The dipole moment μ_z of ScF from energy bounds alone

ScF has a bond of 1.79 Å, with z pointing from Sc to F. Ĥ is the Coulomb Hamiltonian of 8 electrons (22 more are frozen) in 9 orbitals: 8σ² 3π⁴ 9σ² of Hartree–Fock (RHF) in def2-TZVP, and the 5 virtual combinations closest to the MINAO space. Its rounded integrals define a finite-basis problem, not the continuum one. Energies are in mEh, with totals counted from E(RHF) = −859.279 Eh. The Fock levels are 8σ −640 (92% on F), 3π −621 (95% on F), 9σ −241 (99% on Sc), 1δ 80 (100% on Sc), 4π 121 (95% on Sc) and 10σ 179 (89% on Sc). Percentages are uncertified weights of orbitals on atoms and, below, of vectors in excitations i → a of the RHF determinant (only the largest are listed).

ψ is the lowest of 1380 ¹A₁ states (in C₂v), and A is the dipole moment μ_z, Σqz over all charges q, about the centre of nuclear charge (in D). Operators are projected on these states. Enclose ⟨A⟩ in ψ from the concavity of the lowest energy of Ĥ + λA, using a sharp floor under the second level and these trial states, found anew at each λ in fixed orbitals: configuration interaction truncated by excitation rank. Bounds are rounded outwards. Widths are taken from the printed bounds; other table entries, intermediate steps and diagnostics use unrounded values.

As exceptions, the worked example's bounds on ⟨A⟩, its δ, each λ* and ratios quoted in the text come from the printed numbers. The Ritz bound U is rounded up, and Temple's L down.

Shell by shell, RHF gives 22.785 (frozen electrons) − 2×5.565 (8σ) − 4×5.689 (3π) + 2×4.440 (9σ) ≈ −2.22. A's spectrum lies between A₋ = −7.9 and A₊ = 48.9. With ψ as a trial state, the lowest ¹A₁ level of Ĥ + λ(A + 2.2) obeys E₀(λ) ≤ E₀(0) + λ(⟨A⟩ + 2.2). So ⟨A⟩ is enclosed by a Ritz bound U ≥ E₀(0) and Temple's L = E − σ²/(β − E) ≤ E₀(±λ), where E and σ are a trial state's mean energy and spread. β is the second level (at λ = 0, 95% 9σ → 1δ) rounded down, and is proved by an untimed Cholesky factorization after lifting the lowest state. λ is in mEh per D.

CISDTQ (723 functions) has U = −18.96. At λ = 5, L = −17.950 − 8.5472²/(9 + 17.950) ≈ −20.67, so ⟨A⟩ ≥ −2.2 + (−20.67 + 18.96)/5 ≈ −2.6. At λ = −5, L = −22.773 − 7.5975²/(24 + 22.773) ≈ −24.01, so ⟨A⟩ ≤ −2.2 + (−18.96 + 24.01)/5 ≈ −1.1.
λ | E | σ | β | L | ⟨A⟩
−20 | −52.00 | 7.53 | 36 | −52.65 | ≤ −0.5
−10 | −29.49 | 7.33 | 30 | −30.40 | ≤ −1.0
−5 | −22.77 | 7.60 | 24 | −24.01 | ≤ −1.1
−2 | −20.15 | 7.84 | 20 | −21.68 | ≤ −0.8
−1 | −19.50 | 7.93 | 19 | −21.14 | ≤ 0.0
0 | −18.96 | 8.02 | 17 | −20.76 | –
1 | −18.54 | 8.12 | 16 | −20.46 | ≥ −3.7
2 | −18.23 | 8.23 | 14 | −20.33 | ≥ −2.9
5 | −17.95 | 8.55 | 9 | −20.67 | ≥ −2.6
10 | −19.59 | 9.12 | 0 | −23.84 | ≥ −2.7
20 | −30.17 | 10.3 | −23 | −44.96 | ≥ −3.5

Summed over excited states, the uncertified curvature −E₀″(0) is χ = 2×1.98²/161 (84% 9σ → 10σ) + 2×0.905²/481 (43% 8σ 9σ → 1δ²) + 2×3.78²/530 (55% 8σ → 10σ) + … ≈ 0.112. If the uncertainty δ = U − L(0) = 1.80 and χ stayed constant, ±λ would give a width of 2δ/λ + χλ, which is least, 1.3, at λ* = √(3.60/0.112) ≈ 5.7. Of the actual 1.5, rounding aside, about 58% comes from the errors of L, 41% from curvature and the rest from the error of U.

For each trial space, trying round λ in a range set by λ*, the excitation gap and A's spread, and with the width in units of 0.499, the distance from RHF's −2.221 to the uncertified true −1.722:
trial | dimension | ms each | δ | λ* | best λ tried | lower | upper | width
RHF | 1 | <0.1 | 1200 | 150 | 5, −20 | A₋ | 38 | 92
CISD | 68 | 0.6 | 170 | 55 | 10, −20 | A₋ | 4 | 24
CISDT | 280 | 3 | 9.7 | 13 | ±10 | −4.3 | −0.6 | 7.4
CISDTQ | 723 | 36 | 1.8 | 5.7 | ±5 | −2.6 | −1.1 | 3.0
CISDTQ5 | 1125 | 120 | 0.096 | 1.3 | ±1 | −1.89 | −1.58 | 0.62
CISDTQ56 | 1334 | 220 | 0.00039 | 0.083 | ±0.1 | −1.733 | −1.713 | 0.040

From CISDTQ to CISDTQ56, δ shrinks 4600-fold and the width 75-fold. The RHF value, −2.2207, is first excluded by CISDTQ5, and CISDTQ56 proves that correlation in this space raises ⟨A⟩ by 0.487 to 0.508 D. ⟨A⟩ is negative, as CISDT is the first to prove, so that the F end is the negative one. Of the uncertified shift, 0.499, changes of occupation (chiefly 3π −0.018, 9σ −0.030, 1δ +0.023, 4π +0.019 and 10σ +0.015) supply 0.170. The other 0.329 is off-diagonal, A_pq times the density matrix, with its largest terms from 3π–4π (4×1.30×0.0418 ≈ 0.22) and 8σ–10σ (2×2.16×0.0288 ≈ 0.12).

Varying Sc–F, with new orbitals but λ kept near its best value above, CISDTQ56 gives:
Sc–F | RHF value | β − U | δ | λ | lower | upper
1.60 Å | −0.98 | 53 | 6.7×10⁻⁵ | ±0.05 | −0.4053 | −0.3981
1.79 Å | −2.22 | 36 | 0.00039 | ±0.1 | −1.733 | −1.713
2.00 Å | −3.63 | 23 | 0.00066 | ±0.1 | −3.296 | −3.268
2.10 Å | −4.32 | 18 | 0.00066 | ±0.1 | −4.066 | −4.037

So ⟨A⟩ falls at each step from 1.60 Å to 2.10 Å.